A hexagon in the magnetic field B = 0.6

The vertices are (6, 0), (10, 4), (8, 6), (1, 7), (0, 3) and (3, 1). Bound the lowest eigenvalue λ₁ of the continuum (−i∇ − A)², with curl A = B and hard walls.

Bounds, including that on |A|, are rounded outwards (lower ones down, upper ones up). Percentages come from the printed bounds.

The flux is 0.6×45/2π = 4.30 quanta. Take A = B(−0.1x − 0.6y + 2.8, 0.4x + 0.1y − 2.3).

corner | A/B | squared
(6, 0) | (2.2, 0.1) | 4.85
(10, 4) | (−0.6, 2.1) | 4.77
(8, 6) | (−1.6, 1.5) | 4.81
(1, 7) | (−1.5, −1.2) | 3.69
(0, 3) | (1, −2) | 5
(3, 1) | (1.9, −1) | 4.61

So |A| ≤ 2.24B, and by the triangle inequality no √λₙ moves faster than 2.24 per unit of B. If the bound so carried for level n exceeds Ritz value n − 1, Lehmann–Goerisch restores tight lower bounds below n. Each step thus spends at least one level. At B = 0, where Lehmann–Goerisch starts the chain from Liu's bound on a higher level, 0.46001 ≤ λ₁ ≤ 0.46003. Each row carries one bound to the next field, checks it against the Ritz value below it, and encloses λ₁ there.

at the old B | new B | carried bound | Ritz | λ₁
λ₃₀ ≥ 9.960 | 0.005 | (√9.960 − 0.0112)² ≥ 9.889 | λ₂₉ ≤ 9.778 | 0.4600 to 0.4601
λ₂₆ ≥ 8.849 | 0.02 | (√8.849 − 0.0336)² ≥ 8.650 | λ₂₅ ≤ 8.408 | 0.4602 to 0.4603
λ₂₅ ≥ 8.330 | 0.025 | (√8.330 − 0.0112)² ≥ 8.265 | λ₂₄ ≤ 8.053 | 0.4604 to 0.4605
λ₂₂ ≥ 7.624 | 0.035 | (√7.624 − 0.0224)² ≥ 7.500 | λ₂₁ ≤ 7.304 | 0.4608 to 0.4609
λ₂₁ ≥ 7.240 | 0.045 | (√7.240 − 0.0224)² ≥ 7.119 | λ₂₀ ≤ 6.986 | 0.4614 to 0.4615
λ₂₀ ≥ 6.917 | 0.06 | (√6.917 − 0.0336)² ≥ 6.741 | λ₁₉ ≤ 6.568 | 0.4624 to 0.4625
λ₁₉ ≥ 6.524 | 0.065 | (√6.524 − 0.0112)² ≥ 6.466 | λ₁₈ ≤ 6.377 | 0.4629 to 0.4630
λ₁₈ ≥ 6.287 | 0.085 | (√6.287 − 0.0448)² ≥ 6.064 | λ₁₇ ≤ 5.975 | 0.4649 to 0.4650
λ₁₇ ≥ 5.916 | 0.105 | (√5.916 − 0.0448)² ≥ 5.700 | λ₁₆ ≤ 5.597 | 0.4675 to 0.4676
λ₁₆ ≥ 5.565 | 0.12 | (√5.565 − 0.0336)² ≥ 5.407 | λ₁₅ ≤ 5.347 | 0.4698 to 0.4699
λ₁₅ ≥ 5.305 | 0.145 | (√5.305 − 0.056)² ≥ 5.050 | λ₁₄ ≤ 4.976 | 0.4743 to 0.4744
λ₁₄ ≥ 4.957 | 0.165 | (√4.957 − 0.0448)² ≥ 4.759 | λ₁₃ ≤ 4.731 | 0.4785 to 0.4786
λ₁₃ ≥ 4.690 | 0.185 | (√4.690 − 0.0448)² ≥ 4.497 | λ₁₂ ≤ 4.441 | 0.4832 to 0.4834
λ₁₂ ≥ 4.421 | 0.22 | (√4.421 − 0.0784)² ≥ 4.097 | λ₁₁ ≤ 4.048 | 0.4928 to 0.4929
λ₁₁ ≥ 4.028 | 0.255 | (√4.028 − 0.0784)² ≥ 3.719 | λ₁₀ ≤ 3.701 | 0.5039 to 0.5040
λ₁₀ ≥ 3.675 | 0.285 | (√3.675 − 0.0672)² ≥ 3.421 | λ₉ ≤ 3.381 | 0.5146 to 0.5147
λ₉ ≥ 3.374 | 0.32 | (√3.374 − 0.0784)² ≥ 3.092 | λ₈ ≤ 3.076 | 0.5286 to 0.5287
λ₈ ≥ 3.057 | 0.365 | (√3.057 − 0.1008)² ≥ 2.714 | λ₇ ≤ 2.702 | 0.5486 to 0.5487
λ₇ ≥ 2.682 | 0.395 | (√2.682 − 0.0672)² ≥ 2.466 | λ₆ ≤ 2.429 | 0.5633 to 0.5634
λ₆ ≥ 2.425 | 0.465 | (√2.425 − 0.1568)² ≥ 1.961 | λ₅ ≤ 1.939 | 0.6012 to 0.6013
λ₅ ≥ 1.936 | 0.485 | (√1.936 − 0.0448)² ≥ 1.813 | λ₄ ≤ 1.785 | 0.6130 to 0.6131
λ₄ ≥ 1.781 | 0.58 | (√1.781 − 0.2128)² ≥ 1.258 | λ₃ ≤ 1.234 | 0.6742 to 0.6743
λ₃ ≥ 1.232 | 0.6 | (√1.232 − 0.0448)² ≥ 1.134 | λ₂ ≤ 0.8931 | 0.688086 to 0.688099

After 23 steps with 561 quintic functions (5.6 s), 0.688086 ≤ λ₁ ≤ 0.688099, a width of 0.0057% of the magnetic shift, which is about 0.688099 − 0.46001 = 0.228089. Also 0.8929 ≤ λ₂ ≤ 0.8931. The Landau bound λ₁ ≥ B reaches 87% of λ₁, and the diamagnetic bound, which is the field-free 0.46001, reaches 67%. Uncertified, the field-free state has the position covariance C ≈ [2.07, −0.17; −0.17, 1.08], so its shift B² det C/tr C ≈ 0.252 in the best linear gauge is 1.10 times the true one.